Bounds on the lowest ²A₁ and ⁴E levels of three electrons on charges 1, 1/2, 1, 1 and 1 (trigonal bipyramid, R = 2 bohr)

Three electrons move in the continuum around fixed point charges: X(1) and X(2) are the poles of a trigonal bipyramid with every edge R, and X(3), X(4) and X(5) go round its equator, where R = 2. In atomic units Ĥ = h₁ + h₂ + h₃ + 1/r₁₂ + 1/r₁₃ + 1/r₂₃, with h = −∇²/2 − 1/r_X(1) − (1/2)/r_X(2) − 1/r_X(3) − 1/r_X(4) − 1/r_X(5). Energies omit the Coulomb energy among the centres, 3·(1/2)/2 + 6·1/2 + (1/2)/3.266 ≈ 3.903. The point group is C3v, with X(1) at (0, 0, 1.45), X(2) at (0, 0, −1.81) and X(3) at (1.15, 0, −0.18) and the others placed by symmetry. In each of the sectors ²A₁ (totally symmetric) and ⁴E (transforming like x), the levels are E₀ ≤ E₁ ≤ …, with each multiplet counted once. Enclose E₀.

Bounds are rounded outwards (lower ones and ρ down, upper ones up). Percentage gaps come from the printed numbers.

The simplest bound unites the centres. With the hydrogen-like g_A = −∇²/2 − 4.5/r_A, h = (2/9)g_X(1) + (1/9)g_X(2) + (2/9)g_X(3) + (2/9)g_X(4) + (2/9)g_X(5), so dropping the repulsion and filling each g's shells gives at least −22.78125 for doublets (1s² 2s) and −15.1875 for quartets (1s 2s 2p). The states of h below −0.49 are counted by the eigenvalues above 1 of its Birman–Schwinger kernel. Expanding that in 1425 Sturmians, with a bound on the rest, shows that eigenvalue number 30 is at most 0.941, so there are only 29: 10×a₁ + 9×e + a₂. Gaussian orbitals |i⟩ approximate those, and 2×a₁ + 2×e more allow for correlation. Bounds on their residuals prove h ≥ Σ eᵢ|i⟩⟨i| − 0.49(1 − P), where P projects on all 35. These are the main ones used below, with their radius about the centre of charge, their mean inverse distance from each kind of centre (which shows where they sit) and their e:

orbital | √⟨r²⟩ | ⟨1/r_X(1)⟩ | ⟨1/r_X(2)⟩ | ⟨1/r_X(3)⟩ | e
1a₁ | 1.37 | 0.69 | 0.52 | 0.77 | −2.5883
2a₁ | 1.89 | 0.97 | 0.55 | 0.54 | −1.8319
1e | 1.79 | 0.49 | 0.46 | 0.74 | −1.8091
3a₁ | 2.60 | 0.50 | 0.69 | 0.46 | −1.2605
4a₁ | 2.9 | 0.44 | 0.40 | 0.43 | −1.1465
2e | 2.8 | 0.42 | 0.34 | 0.45 | −1.0550

Without repulsion a configuration has its bare energy, the sum of its e. Bazley's projection restores part of the repulsion: by Cauchy–Schwarz, 1/r₁₂ is at least the operator that is (Q r₁₂ Q)⁻¹ on a set Q of orbital pairs and 0 elsewhere. One use of it is to split Ĥ into pairs, as half the sum of hᵢ + hⱼ + 2/rᵢⱼ. Each term is then above −3.571 (³A₁) as a triplet and −3.999 (¹A₁) as a singlet. That gives (3/4)(−3.571 − 3.999) ≥ −5.678 for doublets, which have on average 3/2 pairs of each kind, and (3/2)(−3.571) ≥ −5.357 for quartets, whose three pairs are all triplets. With the three projected repulsions kept together, a state with an electron outside P is only known to lie above the other two electrons' bound plus that electron's −0.49. That is a ceiling on the bounds, at −4.551 − 0.49 = −5.041 for doublets and −3.983 − 0.49 = −4.473 for quartets. With all pairs in Q, the sectors with the lowest bounds are:

sector | lowest configuration | bare | configurations | E₀ ≥
²A₁ | (1a₁)² 2a₁ | −2.5883 − 2.5883 − 1.8319 = −7.0085 | 2597 | −5.462
²E | (1a₁)² 1e | −2.5883 − 2.5883 − 1.8091 = −6.9857 | 4763 | −5.416
²A₂ | 1a₁ (1e)² | −2.5883 − 1.8091 − 1.8091 = −6.2065 | 2157 | ceiling
⁴E | 1a₁ 2a₁ 1e | −2.5883 − 1.8319 − 1.8091 = −6.2293 | 2178 | −4.937
⁴A₂ | 1a₁ (1e)² | −2.5883 − 1.8091 − 1.8091 = −6.2065 | 1078 | −4.902
⁴A₁ | 1a₁ 2a₁ 3a₁ | −2.5883 − 1.8319 − 1.2605 = −5.6807 | 1111 | −4.568

The next bare energies in ²A₁ are (1a₁)² 3a₁ at −6.4371, (1a₁)² 4a₁ at −6.3231 and 1a₁ (2a₁)² at −6.2521. The next bare energies in ⁴E are 1a₁ 1e 3a₁ at −5.6579, 1a₁ 1e 4a₁ at −5.5439 and 1a₁ 2a₁ 2e at −5.4752. With Q limited to pairs of the lowest orbitals (36 s in all), the ceiling and the first two levels' bounds are:

orbitals | ²A₁ ceiling | E₀ ≥ | E₁ ≥ | ⁴E ceiling | E₀ ≥ | E₁ ≥
2 | −5.096 | −6.207 | −5.867 | −4.888 | −5.820 | −5.659
4 | −5.078 | −5.849 | −5.735 | −4.501 | −5.238 | −5.124
5 | −5.070 | −5.727 | −5.515 | −4.490 | −5.122 | −5.055
8 | −5.063 | −5.505 | −5.448 | −4.488 | −5.019 | −4.987
13 | −5.058 | −5.490 | −5.251 | −4.481 | −4.960 | −4.643
18 | −5.055 | −5.485 | −5.178 | −4.479 | −4.956 | −4.612
29 | −5.053 | −5.479 | −5.105 | −4.477 | −4.950 | −4.523
31 | −5.043 | −5.469 | −5.093 | −4.474 | −4.945 | −4.517
35 | −5.041 | −5.462 | −5.090 | −4.473 | −4.937 | −4.513

For a normalized ψ of K symmetrized correlated Gaussians, λ = ⟨Ĥ⟩ is an upper bound and r = (Ĥ − λ)ψ is the residual. If λ < ρ ≤ E₁, then (Ĥ − E₀)(Ĥ − ρ) ≥ 0, which gives Temple's E₀ ≥ λ − ‖r‖²/(ρ − λ). Even with half its kinetic energy, h is certified to stay above −3.1. So with T the electrons' kinetic energy and any s > 0, Ĥ + c ≥ (T + s)/2 for c = 9.3 + s/2. Dividing the product by Ĥ + c discounts the residual's short wavelengths, and gives the weighted bound E₀ ≥ λ − μ(ρ + c)/(ρ − λ) for a certified μ ≥ 2⟨r|(T + s)⁻¹|r⟩. Both norms are rounded up far enough to cover the rounding of λ.

²A₁ has ρ = −5.09, s = 2 and c = 10.3:

K | λ | ‖r‖² | μ | Temple's bound | weighted bound | seconds
1 | −5.198 | 1.45 | 0.291 | −18.7 | −19.237 | 0.2
2 | −5.280 | 1.41 | 0.200 | −12.71 | −10.765 | 0.5
4 | −5.341 | 1.21 | 0.120 | −10.17 | −7.832 | 1.1
8 | −5.376 | 0.858 | 0.0679 | −8.38 | −6.613 | 3.1
16 | −5.405 | 0.630 | 0.0224 | −7.41 | −5.776 | 9.0
32 | −5.413 | 0.381 | 0.00831 | −6.60 | −5.548 | 27
64 | −5.4160 | 0.212 | 0.00254 | −6.067 | −5.4566 | 100

In the last row ρ − λ = 0.3260, so the weighted bound subtracts 0.00254·5.21/0.3260 ≤ 0.0406.

⁴E has ρ = −4.513, s = 2 and c = 10.3:

K | λ | ‖r‖² | μ | Temple's bound | weighted bound | seconds
1 | −4.690 | 1.30 | 0.256 | −12.04 | −13.060 | 0.2
2 | −4.766 | 1.24 | 0.182 | −9.67 | −8.929 | 0.5
4 | −4.855 | 1.08 | 0.0900 | −8.02 | −6.378 | 1.2
8 | −4.884 | 0.767 | 0.0461 | −6.96 | −5.604 | 3.0
16 | −4.900 | 0.566 | 0.0236 | −6.37 | −5.253 | 9.6
32 | −4.909 | 0.383 | 0.00796 | −5.877 | −5.026 | 29
64 | −4.9125 | 0.204 | 0.00279 | −5.424 | −4.9530 | 98

In the last row ρ − λ = 0.3995, so the weighted bound subtracts 0.00279·5.787/0.3995 ≤ 0.0405.

Here are the lower bounds together. In brackets is each one's gap to the best upper bound, relative to the ionization energy (the ion's ground energy, from a separate trial function, less this level's upper bound: −4.527 + 5.416 = 0.889 for ²A₁) and the mean electron repulsion (1.227 for ⁴E).

method | ²A₁ | ⁴E
united centres | −22.782 (1953%) | −15.188 (837%)
bare | −7.0085 (179%) | −6.2293 (107%)
pairs | −5.678 (29%) | −5.357 (36%)
Bazley, 35 orbitals | −5.462 (5.2%) | −4.937 (2.0%)
Temple | −6.067 (73%) | −5.424 (42%)
weighted | −5.4566 (4.6%) | −4.9530 (3.3%)
E₀ ∈ | [−5.4566, −5.4160] | [−4.937, −4.9125]

⁴E − ²A₁ is in [0.4790, 0.5441], and the first row whose bound on ⁴E proves that order is "pairs". Adding at most 3.904 for the centres puts ²A₁ below −1.512, at least 0.012 below separated centres with one 1s electron on a charge 1, one 1s electron on another charge 1 and one 1s electron on another charge 1 (−1/2 − 1/2 − 1/2 = −1.5), which is not the only way to break up. Adding at least 3.903 for the centres puts ⁴E above −1.034, at least 0.466 above separated centres with one 1s electron on a charge 1, one 1s electron on another charge 1 and one 1s electron on another charge 1. With only ²E ≥ −5.416 from Bazley's projection, this does not prove ²A₁ to be the lowest doublet. The lowest quartet is ⁴E, as the same methods give ⁴A₂ ≥ −4.902 and ⁴A₁ ≥ −4.568. The last trial functions have these means, which are not bounds (Σ runs over the electrons or their pairs, and equivalent centres are averaged):

state | kinetic energy | r₁₂ | Σ1/rᵢⱼ | Σ1/r_X(1) | Σ1/r_X(2) | Σ1/r_X(3)
²A₁ | 1.911 | 2.54 | 1.431 | 2.121 | 1.583 | 1.948
⁴E | 2.304 | 2.78 | 1.227 | 2.005 | 1.490 | 1.898